Choosing moments to bound the energy of a nine-site piece of the square lattice in the Hubbard model

The sites, with one orbital each, lie on a square grid:

         1
 2   3   4   5   6
     7   8   9

The 10 nearest-neighbour bonds are 2–3–4–5–6, 7–8–9, 1–4, 3–7, 4–8 and 5–9. The Hamiltonian is H = −t Σ hᵢⱼ + U Σ nᵢ↑nᵢ↓, where hᵢⱼ = Σσ (c†ᵢσ cⱼσ + h.c.) hops along a bond. Here t = 1 and U = 4, so energies are in units of t.

E₀ is the lowest energy of this finite lattice model with nine electrons. Which of 12 families of constraints raise a lower bound on it most cheaply?

Bounds are rounded outwards (lower ones down, upper ones up), and in the table of candidates, shares between 1.5% and 2% are rounded down. Unless stated otherwise, gaps and percentages come from the printed numbers.

The one-electron levels are ±2.623, ±1.414, ±0.844, ±0.639 and 0, so nine free electrons leave an open shell, with one in the orbital at 0, at a total of −11.04. With the interaction, the best determinant found gives E₀ ≤ −4.369, and a Lanczos vector of spin 1/2 over 15,876 determinants gives E₀ ≤ −5.171. Their difference, 0.802, serves as the correlation energy.

A ground state chosen with total Sᶻ = ½ makes the matrix ⟨A†B⟩ positive semidefinite for A, B in any list of operators, and has ⟨A†(Σnᵢ − 9)⟩ = ⟨A†(Sᶻ − ½)⟩ = 0, so the least ⟨H⟩ under these conditions is a lower bound. The first list has 1, cᵢσ, nᵢ, nᵢ↑nᵢ↓, cᵢ↑cᵢ↓, the spins Sᵢ and their adjoints. Averaging over particle–hole conjugation and the symmetry (2↔6, 3↔5, 7↔9) leaves 177 unknown moments, and the bound is −11.040, which up to rounding is no better than dropping the interaction. No state has the optimal moments found. They make site 4 empty, single and double with probabilities p₀ = 0.000, p₁ = 1.000 and p₂ = 0.000, for which Cauchy–Schwarz limits √(⟨h₁₄⟩² + ⟨h₃₄⟩² + ⟨h₄₅⟩² + ⟨h₄₈⟩²) to √(8p₁)(√p₀ + √p₂) = 0.00, yet they have √(1.698² + 0.647² + 0.647² + 0.528²) = 2.00.

At site 3 the equations of motion are
  [c₃↑, H] = −c₂↑ − c₄↑ − c₇↑ + 4n₃↓c₃↑,
  [n₃↓c₃↑, H] = 4n₃↓c₃↑ − (n₃↓c₂↑ − S⁻₃c₂↓ + c†₂↓c₃↑c₃↓) − (n₃↓c₄↑ − S⁻₃c₄↓ + c†₄↓c₃↑c₃↓) − (n₃↓c₇↑ − S⁻₃c₇↓ + c†₇↓c₃↑c₃↓).
They suggest some of these 12 candidates, each taken together with adjoints, spin-rotated images and i ↔ j:
- Hubbard operators: nᵢ↓cᵢ↑ on the 9 sites
- bond hops: c†ᵢσ cⱼσ′ on the 10 bonds
- bond pairs: cᵢσ cⱼσ′ on the 10 bonds
- spin-dressed electrons: Sᶻᵢcⱼ↑ + S⁻ᵢcⱼ↓ on the 10 bonds
- charge-dressed electrons: nᵢcⱼ↑ on the 10 bonds
- pair-dressed holes: c†ⱼ↓cᵢ↑cᵢ↓ on the 10 bonds
- spin-dressed Hubbard operators: Sᶻᵢ(nⱼ↓ − ½)cⱼ↑ + S⁻ᵢ(nⱼ↑ − ½)cⱼ↓ on the 10 bonds
- distant spin dressings: Sᶻᵢcₖ↑ + S⁻ᵢcₖ↓ on the 13 pairs i, k two bonds apart
- distant pair dressings: c†ₖ↓cᵢ↑cᵢ↓ on the 13 pairs i, k two bonds apart
- two-site density matrices: ρ ⪰ 0 on the 10 bonds
- three-site density matrices: ρ ⪰ 0 on the 17 connected triples
- stationarity conditions: ⟨[H, A†B]⟩ = 0, true of any eigenstate, for A and B of the form cᵢ↑ or nᵢ↓cᵢ↑

Each round tries every candidate left. The table gives the share of the remaining gap that it closes, and in brackets the moments that it adds. Of those that close at least 2% and a third of the round's largest share, the best per added moment is kept. A row ends when its family is kept. We stop after six rounds. Figures for sets whose bounds aren't printed use unrounded values.

candidate | round 1 | round 2 | round 3 | round 4 | round 5 | round 6
Hubbard operators | 87% (60) | 77% (42)
bond hops | 72% (283) | 54% (271) | 0.3% (271) | 12% (225) | 2% (225) | 1.7% (179)
bond pairs | 51% (123) | 25% (111) | 0% (111) | 0% (101) | 0% (101) | 0% (101)
spin-dressed electrons | 0% (196) | 38% (178) | 58% (250)
charge-dressed electrons | 61% (176) | 37% (158) | 14% (230) | 6% (350) | 9% (480) | 7% (644)
pair-dressed holes | 50% (164) | 18% (152) | 8% (224) | 6% (362) | 9% (492) | 8% (656)
spin-dressed Hubbard operators | <0.1% (214) | 12% (196) | 24% (250) | 36% (344)
distant spin dressings | 0% (264) | 13% (264) | 31% (334) | 45% (558) | 44% (740)
distant pair dressings | 3% (245) | 6% (245) | 3% (323) | 2% (547) | 4% (683) | 4% (891)
two-site density matrices | 42% (18)
three-site density matrices | 68% (834) | 45% (816) | 10% (794) | 27% (674) | 21% (572) | 8% (500)
stationarity conditions | 0% (75) | 0.3% (69) | 1% (54) | 1.5% (54) | 3% (54) | 2% (54)

round | added | moments | largest block | seconds for the kept set | E₀ ≥ | gap/correlation energy
1 | two-site density matrices | 195 | 12 | 0.1 | −8.603 | 428%
2 | Hubbard operators | 237 | 12 | 0.09 | −5.963 | 99%
3 | spin-dressed electrons | 487 | 24 | 0.2 | −5.504 | 42%
4 | spin-dressed Hubbard operators | 831 | 36 | 0.7 | −5.384 | 27%
5 | distant spin dressings | 1571 | 50 | 2.7 | −5.290 | 15%
6 | three-site density matrices | 2071 | 50 | 6.8 | −5.281 | 14%

The spin-dressed electrons work together with the two-site density matrices: they raise the bound by under 0.001 in round 1, but by 1.314 in round 2. Once the Hubbard operators are in, the gain from bond hops falls from 1.851 to 0.002. Leaving one family out of the final set multiplies its gap by 1.00 (two-site density matrices), 4.3 (Hubbard operators), 2.2 (spin-dressed electrons), 1.60 (spin-dressed Hubbard operators), 1.54 (distant spin dressings) and 1.08 (three-site density matrices).

Here are some uncertified moments of the optima found, beside the symmetry-averaged trial state's. Some spin correlations are left out.

moment | round 1 | round 2 | round 6 | trial state
⟨n₁↑n₁↓⟩ | 0.050 | 0.051 | 0.071 | 0.073
⟨n₂↑n₂↓⟩ | 0.047 | 0.052 | 0.066 | 0.067
⟨n₃↑n₃↓⟩ | 0.047 | 0.109 | 0.116 | 0.115
⟨n₄↑n₄↓⟩ | 0.050 | 0.112 | 0.125 | 0.122
⟨n₇↑n₇↓⟩ | 0.045 | 0.075 | 0.091 | 0.090
⟨h₁₄⟩ | 1.187 | 1.075 | 1.190 | 1.218
⟨h₂₃⟩ | 1.016 | 1.103 | 1.136 | 1.161
⟨h₃₄⟩ | 1.040 | 0.704 | 0.604 | 0.565
⟨h₃₇⟩ | 1.103 | 0.867 | 0.792 | 0.764
⟨h₄₈⟩ | 0.649 | 0.585 | 0.518 | 0.501
⟨S₁·S₄⟩ | – | – | −0.453 | −0.471
⟨S₂·S₃⟩ | – | – | −0.427 | −0.445
⟨S₃·S₄⟩ | – | – | −0.120 | −0.108
⟨S₃·S₇⟩ | – | – | −0.227 | −0.215

The mean occupations per one-electron orbital, each rounded on its own, are:

level | round 1 | round 2 | round 6 | trial state
−2.623 | 1.926 | 1.940 | 1.881 | 1.870
−1.414 | 1.916 | 1.806 | 1.775 | 1.759
−0.844 | 1.992 | 1.619 | 1.669 | 1.653
−0.639 | 1.920 | 1.497 | 1.585 | 1.597
0.000 | 1.000 | 1.000 | 1.000 | 1.000
0.639 | 0.080 | 0.503 | 0.415 | 0.403
0.844 | 0.008 | 0.381 | 0.331 | 0.347
1.414 | 0.084 | 0.194 | 0.225 | 0.241
2.623 | 0.074 | 0.060 | 0.119 | 0.130

With the multipliers checked in interval arithmetic, the families kept give −5.281 ≤ E₀ ≤ −5.171. For other values of U, here is the bracket with the first list and Hubbard operators, and the share of it that one more family closes.

U | −8 | −2 | 1 | 2 | 8 | 16
E₀ ≤ | −36.628 | −16.113 | −9.041 | −7.419 | −3.023 | −1.597
E₀ ≥ | −38.225 | −16.603 | −9.180 | −7.820 | −3.936 | −2.260
bond hops | 3% | 3% | 0% | 0% | 1% | 1%
bond pairs | 0% | 0% | 0% | 0% | 0% | 1%
spin-dressed electrons | 12% | 17% | 52% | 56% | 59% | 62%
charge-dressed electrons | 33% | 32% | 28% | 20% | 14% | 14%
pair-dressed holes | 22% | 24% | 18% | 11% | 4% | 3%
spin-dressed Hubbard operators | 7% | 10% | 15% | 17% | 38% | 61%
distant spin dressings | 12% | 20% | 38% | 36% | 25% | 14%
distant pair dressings | 16% | 17% | 11% | 6% | 1% | 0.1%
two-site density matrices | 22% | 6% | 0% | <0.1% | 1% | 1%
three-site density matrices | 42% | 23% | 6% | 6% | 17% | 23%
stationarity conditions | 1% | 0.4% | 0.3% | 0.3% | 1% | 1%